The ²Q terms of g⁷ with Coulomb repulsion in a trap: a test of Hund's first rule by pair counting

Seven electrons occupy the 18 states of one l = 4 shell, without spin–orbit coupling. With n_λ the number of pairs of orbital angular momentum λ,
H = 100 n₀ + 37 n₁ + 25 n₂ − 2 n₃ − 5 n₄ − 21 n₅ − 14 n₆ − 21 n₇ + 26 n₈,
scaled and rounded from Coulomb repulsion between nodeless oscillator orbitals, less its monopole part. Bound E, the lowest of the 17 ²Q terms, and compare it with the term that Hund's rules pick.

Bounds are rounded outwards (lower ones down, upper ones up), the certificate's collected terms down, and the distance to Hund's term up. Gaps and percentages come from the printed numbers.

Hund's term ⁸K occurs once and contains the determinant with m = 4, 3, 2, 1, 0, −1, −2 up. That has n₁ = 5/3, n₃ = 35/9, n₅ = 55/9 and n₇ = 28/3, so E(⁸K) ≈ −270.44.

Minimizing ⟨H⟩ over mean n_λ ≥ 0, under conditions that every state obeys, bounds E from below. Of the 21 pairs, spin 1/2 makes Y = n₁ + n₃ + n₅ + n₇ = S(S + 1)/2 + 3·7·5/8 = 27/2 triplets. L = 12 fixes X = 2 n₁ + 6 n₂ + 12 n₃ + 20 n₄ + 30 n₅ + 42 n₆ + 56 n₇ + 72 n₈ at 156 + 7·5·20 = 856. So E ≥ −388.5, at n₅ = 215/26, n₆ = 15/2 and n₇ = 68/13. The squares of the charge and spin multipoles of rank k ≤ 8 can't be negative: G_k = 7 + 2 Σ R_k n_λ ≥ 0 and G′_k = 21 + 2 (Σ_(λ odd) − 3 Σ_(λ even)) R_k n_λ ≥ 0, with the 6j symbol R_k = 9(−1)^λ{4 4 λ; 4 4 k}. With v particles unpaired (the seniority), the quasi-spin Casimir gives n₀ = (7 − v)(13 − v)/36. The levels divide into 5 with v = 5 and 12 with v = 7, so n₀ ≤ 4/9.

Each step imposes the violated condition that raises the bound most. Bounds come from the unrounded minima.
1. G₂ = 7 + (1540 n₀ + 1309 n₁ + 883 n₂ + 334 n₃ − 230 n₄ − 665 n₅ − 791 n₆ − 392 n₇ + 784 n₈)/770 is −10.5 there. Imposing G₂ ≥ 0 gives E ≥ −277.7, at n₂ ≈ 0.909, n₃ ≈ 0.847, n₄ ≈ 6.59 and n₇ ≈ 12.65. In its place, G′₅ (which was −4.7) would give −379.0.
2. G₄ = 7 + (2002 n₀ + 1001 n₁ − 299 n₂ − 949 n₃ − 467 n₄ + 581 n₅ + 721 n₆ − 784 n₇ + 196 n₈)/1001 is −7.06 there. Imposing G₄ ≥ 0 gives E ≥ −242.9, at n₂ ≈ 3.42, n₄ ≈ 1.35, n₅ ≈ 2.39, n₆ ≈ 2.73 and n₇ ≈ 11.11. In its place, G′₃ (which was −9.0) would give −267.8 and G₅ (which was −0.10) would give −277.4.
3. G₃ = 7 − (770 n₀ + 539 n₁ + 167 n₂ − 191 n₃ − 365 n₄ − 245 n₅ + 119 n₆ + 392 n₇ − 196 n₈)/385 is −3.84 there. Imposing G₃ ≥ 0 gives E ≥ −241.6, at n₂ ≈ 2.46, n₄ ≈ 2.83, n₅ ≈ 3.20, n₆ ≈ 1.58, n₇ ≈ 10.30 and n₈ ≈ 0.636.
Now all 16 hold. For a certificate, subtract the conditions with rounded multipliers, collect terms, and give all 21 pairs the lowest coefficient:
H ≥ H − 20.58 G₂ − 5.179 G₄ − 0.3269 G₃ + 9.811 (Y − 27/2) − 0.01177 (X − 856)
≥ −304.975 + 49.135 n₀ + 7.080 n₁ + 3.017 n₂ + 3.490 n₃ + 3.018 n₄ + 3.017 n₅ + 3.017 n₆ + 3.018 n₇ + 3.017 n₈
≥ −304.975 + 21·3.017 ≥ −241.7. The unrounded certificate, which isn't printed, proves the stronger −241.6.

The best ²Q vector in 80 determinants, with n_λ ≈ 0.08, 0.63, 0.73, 1.79, 1.65, 3.88, 2.88, 7.21, 2.15, gives E ≤ −179.0. Its excess of 62.7 over −241.7 comes from the certificate's terms (multiplier times value in the unrounded state), led by 20.58·1.57 for G₂ (52%), 5.179·4.21 for G₄ (35%), 46.118·0.0845 for n₀ (6%) and 4.063·0.626 for n₁ (4%). The linear program (2 ms) leaves a gap of 68% of 91.5, that vector's distance to ⁸K. For O cubic in the fermion operators, O†O + OO† ≥ 0 has no three-body part. These T1 and T2 conditions (0.1 s) raise the bound to −211.9 (gap 36%).
So 58.5 ≤ E − E(⁸K) ≤ 91.5, with the lower bound from the run with T1 and T2, whose own certificate isn't printed. The ²Q terms obey Hund's first rule, as is proved from step 2 on.

Lower and upper bounds on the lowest term of each of these types, measured from ⁸K:
term | how many | linear program | + T1, T2 | at most
²L | 36 | 28.6 | 56.2 | 89.2
²M | 32 | 28.4 | 56.6 | 94.2
²N | 27 | 28.2 | 57.1 | 85.1
²O | 22 | 28.5 | 57.7 | 84.9
²Q | 17 | 28.8 | 58.5 | 91.5
²R | 13 | 29.1 | 59.3 | 86.8
²T | 9 | 29.4 | 60.4 | 90.8
²U | 6 | 29.7 | 62.3 | 85.3
²V | 4 | 30.1 | 64.7 | 85.3